Weighted clusters for the spin-1/2 ring-exchange model on a modulated body-centred cubic lattice, J = (1, 0.4, 0.3), K = −0.2

Spins 1/2 sit on an infinite body-centred cubic lattice with a periodic pattern of couplings. Its 3D cell has two sites (A1, A2), and A2(0,0,1) is A2 shifted by (0,0,1) cells. Each cell's eight bonds form three symmetry classes:
class 1, J₁ = 1: A1–A2, A1–A2(0,0,1) (making chains)
class 2, J₂ = 0.4: A1–A2(1,1,0), A1–A2(1,1,1) (making chains)
class 3, J₃ = 0.3: A1–A1(1,0,0), A1–A1(0,1,0), A2–A2(1,0,0), A2–A2(0,1,0) (making sheets)
H = Σ J Sᵢ·Sⱼ + K Σ R counts each bond once, with K = −0.2 and ħ = 1. Each cell has a term R on the rings A1–A1(0,1,0)–A1(1,1,0)–A1(1,0,0) and A2–A2(0,1,0)–A2(1,1,0)–A2(1,0,0). It is the cyclic permutation of the four spins plus its inverse. Bound the ground-state energy per site, e.

Bounds are rounded outwards (lower ones down, upper ones up). Unless stated otherwise, gaps and percentages come from the printed numbers.

Let c₁, c₂, c₃ be the means of ⟨S·S⟩ over each class and r that of ⟨R⟩ over the rings. Then e = c₁ + 0.4 c₂ + 0.6 c₃ − 0.2 r. One bond has S·S = −3/4, 1/4 at total spin 0, 1, with levels −0.75, 0.25 in class 1; −0.3, 0.1 in class 2; −0.225, 0.075 in class 3. R lies between −2 and 2. Term by term, e ≥ −0.75 − 0.3 − 2 × 0.225 − 0.4 = −1.9000.

Any state bounds e from above. These repeat a unit along the given cell vectors, perhaps with commuting or disjoint gates on top, so that interval arithmetic can evaluate them on the infinite lattice.
optimized unit | repeated by | e ≤
two unentangled spins | (1,0,0) (0,1,0) (0,0,1) | −0.6 + 10⁻⁶
one 16-site cluster | (2,1,1) (1,1,−1) (1,−2,0) | −0.6611
one 14-site cluster joined by three 4-site gates | (2,−1,−1) (1,2,0) (1,0,1) | −0.6731

For Anderson's cluster bound, spread one cell's total couplings, 2 for c₁, 0.8 for c₂, 1.2 for c₃ and −0.4 for r, over the matching terms in a cluster, to make an operator W. Averaged over its symmetry copies, ⟨W⟩ = 2e in the ground state, so e ≥ λ/2 for its lowest eigenvalue λ. The weights can be tuned, and other terms added with weights that cancel over equivalent places, since neither changes that average. These are six of 50 clusters tried with tuned weights, each the best trade-off of bound and simplicity in its size range, except V, picked as a weaker contrast:
I, A1 with five of its eight neighbours and one further site: A1, A2, A1(−1,0,0), A1(0,−1,0), A2(0,0,1), A1(−1,−1,0), A2(1,1,0)
II, A1 with seven of its eight neighbours and one further site: A1, A2, A1(−1,0,0), A1(0,−1,0), A2(0,0,1), A1(−1,−1,0), A2(1,1,0), A1(1,0,0), A1(0,1,0)
III, A1 with its eight neighbours and two further sites: A1, A1(−1,0,0), A1(0,−1,0), A1(−1,−1,0), A1(1,0,0), A1(0,1,0), A1(1,1,0), A2, A2(0,0,1), A2(1,1,0), A2(1,1,1)
IV, A1 with its eight neighbours and four further sites: A1, A1(−1,0,0), A1(0,−1,0), A1(−1,−1,0), A1(1,0,0), A1(0,1,0), A1(1,1,0), A2, A2(0,0,1), A2(1,1,0), A2(1,1,1), A1(1,−1,0), A1(−1,1,0)
V, a square with eight of its 22 neighbours and one further site: A1, A2, A1(0,0,−1), A2(1,1,0), A1(−1,−1,0), A1(−1,−1,−1), A2(−1,−1,0), A2(1,0,0), A2(0,1,0), A1(1,0,0), A1(0,1,0), A1(1,0,−1), A1(0,1,−1)
VI, a class-1 bond with twelve of its 14 neighbours and two further sites: A1, A2, A1(−1,−1,0), A2(1,1,0), A1(0,0,−1), A2(0,0,1), A1(1,1,0), A2(−1,−1,0), A1(−1,0,0), A1(0,−1,0), A2(1,0,0), A2(0,1,0), A1(1,0,0), A1(0,1,0), A2(−1,0,0), A2(0,−1,0)

The table has certified lower bounds on e, with the number of free weights in brackets. The gap is from a row's best bound to the best trial state's energy, relative to 0.6231, that state's depth below the infinite-temperature energy −0.05.
cluster | sites | bonds by class | equal weights | tuned weights | added pair terms | added four-site terms | gap | seconds
I | 7 | 2+3+4 | −0.9138 | −0.8716 (4) | −0.8709 (6) | −0.8709 (16) | 32% | <0.1
II | 9 | 2+3+6 | −0.9184 | −0.8575 (5) | −0.8364 (11) | −0.8176 (52) | 23% | 0.4
III | 11 | 4+4+8 | −0.8422 | −0.7844 (6) | −0.7749 (13) | −0.7708 (33) | 16% | 0.8
IV | 13 | 4+4+12 | −0.8294 | −0.7703 (9) | −0.7514 (20) | not run | 13% | 1
V | 13 | 8+4+8 | −0.9324 | −0.8527 (5) | −0.8319 (12) | not run | 25% | 0.9
VI | 16 | 9+6+16 | −0.8612 | −0.7764 (9) | −0.7599 (21) | not run | 14% | 36
On IV, tuned weights close 38% of the gap from −0.8294 and added pair terms 12%. The 11 sites of III beat the 13 of V by 0.0611.

Number the sites of IV from 1 to 13. Each row's terms share its weight evenly.
for | terms | equal weight | mean in a ground state of that W | tuned weight
c₁ | 1–8, 1–9 | 1 | −0.350 | 1.66
c₁ | 7–10, 7–11 | 1 | −0.480 | 0.34
c₂ | 1–10, 1–11 | 0.4 | −0.189 | 0.71
c₂ | 4–8, 4–9 | 0.4 | −0.400 | 0.09
c₃ | 1–2, 1–3 | 0.2 | −0.254 | 0.16
c₃ | 1–5, 1–6 | 0.2 | −0.207 | 0.29
c₃ | 2–4, 3–4 | 0.2 | −0.263 | 0.32
c₃ | 2–13, 3–12 | 0.2 | −0.440 | 0.15
c₃ | 5–7, 6–7 | 0.2 | −0.129 | 0.2
c₃ | 5–12, 6–13 | 0.2 | −0.524 | 0.08
r | 4–2–1–3 | −0.1 | 0.567 | −0.09
r | 2–13–6–1, 3–1–5–12 | −0.2 | 0.685 | −0.17
r | 1–6–7–5 | −0.1 | 0.351 | −0.14
Equal weights let c₃ be −0.524 on 5–12 but −0.129 on the equivalent 5–7. Tuning gives these two terms the weights 0.040 and 0.10, and both means become 0.156 in a mixture of the tuned W's lowest states. For total Sᶻ = 1/2, 3/2, 5/2, 7/2, 9/2, W's lowest levels are −1.5408, −1.5408, −1.5408, −1.4442, −1.2755, and no other sector goes below the least of them. With these rounded weights, interval Cholesky factorization proves W ≥ −1.5408, so e ≥ −0.7704. The table's −0.7703 comes from a separate certificate, with the weights tuned to seven decimals.

That optimum still tells apart operators that the lattice makes equivalent. Added terms equalize the sets (a), (b) and (c) in turn, each the best of up to four tried, using seven of the eleven further free weights.
set | added terms | mean just before its turn | weight
(a) | S·S on 1–4 | 0.186 | −0.4
(a) | S·S on 1–7 | 0.197 | −0.25
(a) | S·S on 2–6, 3–5 | 0.240 | 0.1
(a) | S·S on 8–10, 9–11 | 0.222 | 0.55
(b) | S·S on 1–12, 1–13 | 0.168 | −0.31
(b) | S·S on 2–3 | 0.238 | 0.11
(b) | S·S on 5–6 | 0.241 | 0.2
(c) | S·S on 2–5, 3–6 | 0.225 | −0.03
(c) | S·S on 4–12, 4–13 | 0.238 | 0.2
(c) | S·S on 7–12, 7–13 | 0.205 | −0.17
The 13 earlier weights are now 1.66, 0.34, 0.86, −0.06, 0.14, 0.39, 0.16, 0.14, 0.25, 0.12, −0.09, −0.13, −0.18. With this rounding, W ≥ −1.5038, so e ≥ −0.7519, a gain of 0.0185. With unrounded weights, the three steps bring 55%, 34% and 11% of the gain. The table's −0.7514 comes from a separate certificate, with all 20 free weights tuned to seven decimals.

The best lower bound is the table's entry for IV with added pair terms, whose certificate isn't printed. So −0.7514 ≤ e ≤ −0.6731, which is 0.0731 to 0.1514 below the unentangled state's −0.6. Diagonalizing 20 sites with periods (2,−1,0) (1,2,1) (1,2,−1) gives an uncertified −0.7207.
uncertified mean | optimum of cluster IV | best trial state | difference × coefficient in e
c₁ | −0.4131 | −0.3596 | 0.0535
c₂ | −0.2719 | −0.2516 | 0.0081
c₃ | 0.1535 | 0.2112 | 0.0346
r | 1.6077 | 1.6980 | −0.0181
The last column adds up to 0.0781, which differs from cluster IV's gap of 0.0783 owing to rounding.

Retuning cluster IV, without added terms, at other values of K gives these bounds, beside its uncertified means:
K | e ≥ | c₁ | c₂ | c₃ | r
−0.8 | −1.9145 | −0.37 | −0.30 | 0.25 | 1.97
−0.6 | −1.5232 | −0.38 | −0.30 | 0.24 | 1.95
−0.4 | −1.1374 | −0.40 | −0.29 | 0.24 | 1.91
0 | −0.6706 | −0.43 | −0.25 | −0.24 | 0.01
0.2 | −0.7130 | −0.39 | −0.23 | −0.19 | −0.56
0.6 | −1.1163 | −0.25 | −0.14 | −0.15 | −1.20
Used as a trial state at another K, the original ground state has energy e + (r)(K + 0.2), which can't be below that row's bound. Since e ≤ −0.6731, K = 0 gives r ≥ (−0.6706 + 0.6731)/0.2 ≥ 0.012.